Intermediate Hamiltonians for a Klapisch-type model potential

In the continuum in three dimensions, H = −½∇² + V(r) in atomic units, with V(r) = −(1 + 10e^(−4r) + 2r e^(−2r))/r. Bound the lowest level E with ℓ = 2 and with ℓ = 3, by splitting off a solvable Coulomb Hamiltonian H₀ and projecting the rest on N functions. Errors, in brackets, are relative to the binding energy.

Bounds are rounded outwards (lower ones down, upper ones up), and the Sturmians' κ and Z in the safe direction. Errors come from the printed numbers.

Write H = H₀ + W with W > 0. By Cauchy–Schwarz, W ≥ Σ|i⟩(B⁻¹)ᵢⱼ⟨j| for any N functions, where Bᵢⱼ = ⟨i|1/W|j⟩. Bazley takes H₀'s lowest eigenstates, so the levels are bounded below by those of an N×N matrix, but capped at the first level of H₀ that is left out. Ritz's upper bound uses ⟨i|W|j⟩ in place of B⁻¹. Integrals and eigenvalues are enclosed in interval arithmetic, and errors are measured from the middle of a validated node count's interval. The tables give that matrix's lowest eigenvalue, the cap, and the resulting bounds.

For ℓ = 2, −0.05569784 < E < −0.05569783, and the next level is between −0.03134 and −0.03133. The base potential −11/r leaves W = 10/r − 2e^(−2r) − 10e^(−4r)/r. H₀'s levels begin −121/18, −121/32 and −2.42, and its first two reduced radial functions are r³e^(−11r/3) and (1 − 11r/12)r³e^(−11r/4). In the first, ⟨1/W⟩ ≈ 0.10138734, whose inverse 9.86316 replaces ⟨W⟩ ≈ 10.9555. For N = 2, with normalized functions, B ≈ [[0.1013873, −0.02900425], [−0.02900425, 0.1935344]] and B⁻¹ ≈ [[10.3050, 1.54437], [1.54437, 5.39849]].
N | matrix's lowest | cap | lower | Ritz | lower, next level
1 | 3.141 | −121/32 | −3.79 (6700%) | 4.24 (7710%) | −3.79 (12000%)
2 | 0.7695 | −2.42 | −2.42 (4240%) | 0.95 (1810%) | −2.42 (7620%)
3 | 0.2199 | −121/72 | −1.69 (2930%) | 0.269 (583%) | −1.69 (5290%)
4 | 0.0449 | −121/98 | −1.24 (2130%) | 0.062 (211%) | −1.24 (3860%)
6 | −0.04285 | −121/162 | −0.747 (1240%) | −0.0406 (27%) | −0.747 (2280%)
The cap sets the lower bound on E at N = 1, 2, 3, 4 and 6.

Bound Coulomb states are not complete, but the Sturmians Sₙ, which are r³ e^(−κr) times Laguerre polynomials orthonormal in the weight 1/r, are. With a base −Z/r, they make H₀ + ½κ² diagonal, with entries κ(n + 3) − Z for n = 0, 1, …. Projecting W on Sₙ/r then proves E ≥ −½κ² if that diagonal plus B⁻¹ is positive, and no omitted entry is negative. Any Z ≥ 11 keeps W positive, and Z is taken about as large as the omitted entries allow. The Ritz column uses its own κ, at which −½κ² is its result, with a safety margin of 0.00002%. For N = 1, κ = 2.75 and Z = 11 give the entries −2.75 and 0, and B⁻¹ ≈ 9.32304 lifts the first to 6.6. For N = 2, κ = 2.2 and Z = 11 give the entries −4.4, −2.2 and 0. Then B ≈ [[0.1045185, 0.004043644], [0.004043644, 0.1060192]], and the sum [[5.18182, −0.365457], [−0.365457, 7.24619]] has determinant 37.
N | κ | Z | lower | Sturmian Ritz | time
1 | 2.75 | 11 | −3.79 (6700%) | −0.055687 (0.019%) | 0.1 s
2 | 2.2 | 11 | −2.42 (4240%) | −0.0556891 (0.016%) | 0.3 s
3 | 1.84 | 11 | −1.70 (2950%) | −0.0556905 (0.013%) | 0.5 s
4 | 1.58 | 11 | −1.25 (2140%) | −0.0556918 (0.011%) | 0.7 s
6 | 1.223 | 11 | −0.748 (1240%) | −0.0556938 (0.0072%) | 1.2 s
From below, these Sturmians don't beat the best result with six bound states.

For ℓ = 3, −0.0312510503 < E < −0.0312510502, and the next level is between −0.02001 and −0.02000. With the base −11/r, H₀'s levels begin −121/32, −2.42 and −121/72, and its first two reduced radial functions are r⁴e^(−11r/4) and (1 − 11r/20)r⁴e^(−11r/5). In the first, ⟨1/W⟩ ≈ 0.166388, whose inverse 6.01005 replaces ⟨W⟩ ≈ 6.66556. For N = 2, with normalized functions, B ≈ [[0.166388, −0.0472715], [−0.0472715, 0.287556]] and B⁻¹ ≈ [[6.30449, 1.03640], [1.03640, 3.64796]].
N | matrix's lowest | cap | lower | Ritz | lower, next level
1 | 2.229 | −2.42 | −2.42 (7640%) | 2.89 (9350%) | −2.42 (12000%)
2 | 0.6535 | −121/72 | −1.69 (5310%) | 0.785 (2610%) | −1.69 (8350%)
3 | 0.2337 | −121/98 | −1.24 (3870%) | 0.275 (980%) | −1.24 (6100%)
4 | 0.0823 | −121/128 | −0.946 (2930%) | 0.098 (414%) | −0.946 (4630%)
6 | −0.00853 | −0.605 | −0.605 (1840%) | −0.0056 (82%) | −0.605 (2920%)
The cap sets the lower bound on E at N = 1, 2, 3, 4 and 6.

With Sturmians, the entries are κ(n + 4) − Z. For N = 1, κ = 2.2 and Z = 11 give the entries −2.2 and 0, and B⁻¹ ≈ 9.81326 lifts the first to 7.6. For N = 2, κ = 1.84 and Z = 11 give the entries −3.64, −1.8 and 0.04. Then B ≈ [[0.1011934, 0.001143943], [0.001143943, 0.1017060]], and the sum [[6.24332, −0.111163], [−0.111163, 8.03351]] has determinant 50.
N | κ | Z | lower | Sturmian Ritz | time
1 | 2.2 | 11 | −2.42 (7640%) | −0.031251032 (0.000058%) | 0.1 s
2 | 1.84 | 11 | −1.70 (5340%) | −0.031251032 (0.000058%) | 0.3 s
3 | 1.58 | 11 | −1.25 (3900%) | −0.031251033 (0.000055%) | 0.5 s
4 | 1.38 | 11 | −0.953 (2950%) | −0.031251033 (0.000055%) | 0.7 s
6 | 1.1 | 11 | −0.605 (1840%) | −0.031251035 (0.000049%) | 1.2 s
From below, these Sturmians don't beat the best result with six bound states.